Weighted cluster bounds for the Hubbard model on the square lattice of columnar dimers at n = 1/2

Spin-½ electrons move on an infinite two-dimensional lattice with sites A and B in each cell. Each cell's bonds, with the far end's cell offset in brackets, are of three types:
  α (dimers): A–B, with t = 1
  β (between dimers): B–A(1,0), with t = 0.8
  γ (between dimers): A–A(0,1), B–B(0,1), with t = 0.8
Each site has four bonds.

  H = −Σ_bonds t T_ij + Σ_sites U d_i,

with T_ij = Σ_σ (c†_iσ c_jσ + h.c.), n_i = n_i↑ + n_i↓ and d_i = n_i↑ n_i↓. Here U = 2. There are n = 1/2 electrons per site, or 1 per cell, and e is the ground-state energy per site. How well do clusters of 2 to 8 sites, and stars, bound e from below?

Bounds are rounded outwards (lower ones down, upper ones up), and levels are rounded down unless marked “about”. Unless stated otherwise, gaps and percentages come from the printed numbers.

Single bonds. Sharing each site's terms equally among its bonds writes H − μ Σ n_i, with μ = −3.2, as a sum of two-site operators h.
  α, 1 per cell: h = −T_12 + 0.5(d_1 + d_2) + 0.8(n_1 + n_2). With N = 0 to 4 electrons the lowest levels are 0, −0.2, 1.85 − 0.25√65 ≥ −0.1656, 1.9 and 4.2.
  β, 1 per cell: h = −0.8 T_12 + 0.5(d_1 + d_2) + 0.8(n_1 + n_2). The levels are 0, 0, 1.85 − 0.05√1049 ≥ 0.2305, 2.1 and 4.2.
  γ, 2 per cell: the same h as β.
A cell has ⟨Σ n_i⟩ = 1, so e ≥ [−0.2 + 0 + 2 × (0) − 3.2]/2 = −1.7000.

Stars. Give each site its own terms, with μ = −0.5, and half of each of its bonds. Its neighbours then enter through a single orbital 2, with hopping ½√(Σt²).
  Σt² = 1² + 3 × 0.8², so h = −√0.73 T_12 + 2 d_1 + 0.5 n_1, with lowest levels 0, 0.25 − 0.05√317 ≥ −0.6403, −1.1370, 1.75 − 0.05√917 ≥ 0.2358 and 3 for N = 0 to 4.
So e ≥ [2 × (−1.1370) − 0.5]/2 = −1.3870.

Upper bounds come from trial states. Uncorrelated sites, filled at random so as to minimize just the on-site terms, have energy 0. A Hartree–Fock state with no appreciable local spins and about equal densities on all sites gives e ≤ −0.9975. Separate strips holding 7/8 of the bonds, in matrix-product states of bond dimension 50, give e ≤ −0.9244. A gap is the distance from a lower bound to −0.9975, relative to the energy 0.9975 gained over the uncorrelated sites.

Anderson's clusters. Averaging a ground state over the lattice's symmetries keeps its energy and gives equivalent terms equal means. All sites are equivalent. So if a cluster operator h has the same total coefficient, for each type of term, as one cell of H − μ Σ n_i, then 2e − μ = ⟨h⟩, which is at least the lowest level λ of h over all sectors of particle number and Sᶻ. Each bound has its own best μ, and a cluster's means refer to a mixture of the lowest states of h with the right density. Several clusters (I, II, …) may share h, and then their λ add. In equal sharing, each of them counts once for every symmetric copy that it has per cell. The table gives the lower bound on e when each total is shared equally, and when the shares are optimized. Sites are named by position, so B10 is site B of cell (1,0).
row | sites | shape | bonds | largest sector | equal weights | optimized | gap | seconds
(a) | A00 B00 A01; A00 B00 A10 | path; path | 1α 1γ; 1α 1β | 9 | −1.8181 | −1.6067 | 61% | <0.1
(b) | A00 B00 B01 A10 | star | 1α 1β 1γ | 36 | −1.8881 | −1.5940 | 60% | <0.1
(c) | A00 B00 A01 B01 A10 | 4-ring, one dangling site | 2α 1β 2γ | 100 | −1.4781 | −1.4311 | 43% | 0.1
(d) | B00 A01 B01 B02 A11 | star | 1α 1β 2γ | 100 | −1.5792 | −1.3775 | 38% | 0.2
(e) | A00 B00 A01 B01 A10 A11 | two 4-rings | 2α 2β 3γ | 400 | −1.3544 | −1.3406 | 34% | 0.6
(f) | A00 B00 A01 B01 B02 A11 | 4-ring, two dangling sites | 2α 1β 3γ | 400 | −1.4633 | −1.3217 | 33% | 0.6
(g) | A00 B00 A01 B01 A02 B02 A11 | two 4-rings, one dangling site | 3α 1β 4γ | 1225 | −1.3620 | −1.2362 | 24% | 1
(h) | A00 B00 A01 B01 A10 B10 A11 B11 | three 4-rings | 4α 2β 4γ | 4900 | −1.3399 | −1.3371 | 34% | 4
(i) | B01 A10 B10 A11 B11 A12 B12 A21 | two 4-rings, two dangling sites | 3α 2β 4γ | 4900 | −1.2964 | −1.1931 | 20% | 5
With equal weights (b) and (g) each lose to some smaller cluster. Optimized, (g) with 7 sites beats every equal-weight row. At equal size, optimized (d) beats (c), (f) beats (e) and (i) beats (h) despite having fewer bonds.

Number the sites as listed, from 1. Row (a) has bonds α 12, γ 13 in I and α 12, β 23 in II. Its optimized weights, at μ = −2.82, round to
  h on I = −0.67 T_12 − 1.6 T_13 + 1.43 d_1 + 0.52 d_2 + 0.71 d_3 + 1.9 n_1 + 0.49 n_2 + 1.37 n_3.
  h on II = −0.33 T_12 − 0.8 T_23 + 0.26 d_1 + 0.72 d_2 + 0.36 d_3 + 0.24 n_1 + 0.95 n_2 + 0.69 n_3.
With 0, 1, 2, … electrons the lowest levels are about 0.00, −0.263, −0.268, 0.63, 1.79, 5.67, 10.18 on I; 0.00, −0.128, −0.127, 0.32, 0.89, 2.84, 5.10 on II. The proved minima give e ≥ [−0.2681 − 0.1282 − 2.82]/2 ≥ −1.6082. A separate certificate, not shown, has less rounded coefficients, and its own minima over all particle numbers give −1.6067.

Row (e) has bonds α 12 34, β 25 46, γ 13 24 56. Its optimized weights, at μ = −1.18, round to
  h = −(T_12 + T_34)/2 − 0.8(T_25 + T_46)/2 − 0.09 T_13 − 1.46 T_24 − 0.05 T_56 + 0.37(d_1 + d_3)/2 + 3.69(d_2 + d_4)/2 − 0.06(d_5 + d_6)/2 + 0.11(n_1 + n_3)/2 + 2.13(n_2 + n_4)/2 + 0.12(n_5 + n_6)/2.
The levels are about 0.00, −0.87, −1.502, −1.503, −1.502, −1.501, −1.491, −1.32, −1.09, −0.40, 0.53, 4.25, 8.72. The proved minimum gives e ≥ [−1.5028 − 1.18]/2 = −1.3414. A separate certificate with less rounded coefficients gives −1.3406.

Row (f) has bonds α 12 34, β 46, γ 13 24 45. Its optimized weights, at μ = −1.02, round to
  h = −0.23 T_12 − 0.77 T_34 − 0.8 T_46 − 0.28 T_13 − 0.71 T_24 − 0.61 T_45 − 0.12 d_1 + 0.52 d_2 + 0.61 d_3 + 2.42 d_4 + 0.15 d_5 + 0.42 d_6 + 0.25 n_1 + 0.09 n_2 + 0.15 n_3 + 1.24 n_4 + 0.13 n_5 + 0.18 n_6.
The levels are about 0.00, −0.91, −1.622, −1.623, −1.624, −1.39, −1.15, −0.81, −0.31, 0.34, 1.07, 3.84, 8.08. The proved minimum gives e ≥ [−1.6241 − 1.02]/2 ≥ −1.3221. A separate certificate with less rounded coefficients gives −1.3217.

Row (i) has bonds α 23 45 67, β 14 58, γ 24 35 46 57. In its certificate, at μ = −1.12, h is the sum over rows of the coefficient times the average of the operators.
operators | equal share | mean at equal shares (uncertified) | optimized coefficient, rounded
T_ij on α bonds, total −1:
  T_23, T_67 | 2/3 | 0.21 | −0.37
  T_45 | 1/3 | 0.19 | −0.63
d_i, total 4:
  d_1, d_8 | 1/4 | 0.03 | 0.38
  d_2, d_3, d_6, d_7 | 1/2 | 0.02 | 0.69
  d_4, d_5 | 1/4 | 0.15 | 2.93
n_i, total 2.24:
  n_1, n_8 | 1/4 | 0.46 | 0.29
  n_2, n_3, n_6, n_7 | 1/2 | 0.35 | 0.64
  n_4, n_5 | 1/4 | 0.84 | 1.31
The terms that leave no choice add −0.8(T_14 + T_58)/2 − 1.6(T_24 + T_35 + T_46 + T_57)/4.
The levels are about 0.00, −0.67, −1.21, −1.259, −1.268, −1.261, −1.21, −1.05, −0.85, −0.50, −0.12, 0.35, 0.85, 1.84, 3.05, 5.54, 8.48. The proved minimum gives e ≥ [−1.2678 − 1.12]/2 = −1.1939. A separate certificate with less rounded coefficients gives −1.1931. Equal weights let ⟨n_4⟩ exceed ⟨n_2⟩ by 0.49, and the optimum brings both to about 0.50.

Reweighting (i) gains 0.1033, or 35% of its gap at equal weights. By the unrounded bounds of separate runs, reweighting only n_i gives 62% of that gain, only d_i gives 55% and only T_ij gives under 1%. Reweighting all but n_i gives 75%, all but d_i gives 87% and all but T_ij gives 70%.

The gap 0.1956 of (i) splits among the terms of H by the difference of their uncertified means:
term | coefficient per site | mean in the bound | in the best trial state | part of the gap
T_ij on α bonds | −0.5 | 0.593 | 0.790 | −0.099
T_ij on β bonds | −0.4 | 0.824 | 0.570 | 0.102
T_ij on γ bonds | −0.8 | 0.801 | 0.625 | 0.141
d_i | 2 | 0.037 | 0.063 | 0.052

Result: −1.1931 ≤ e ≤ −0.9975, a gap of 20%. The lower bound comes from the separate certificate for row (i).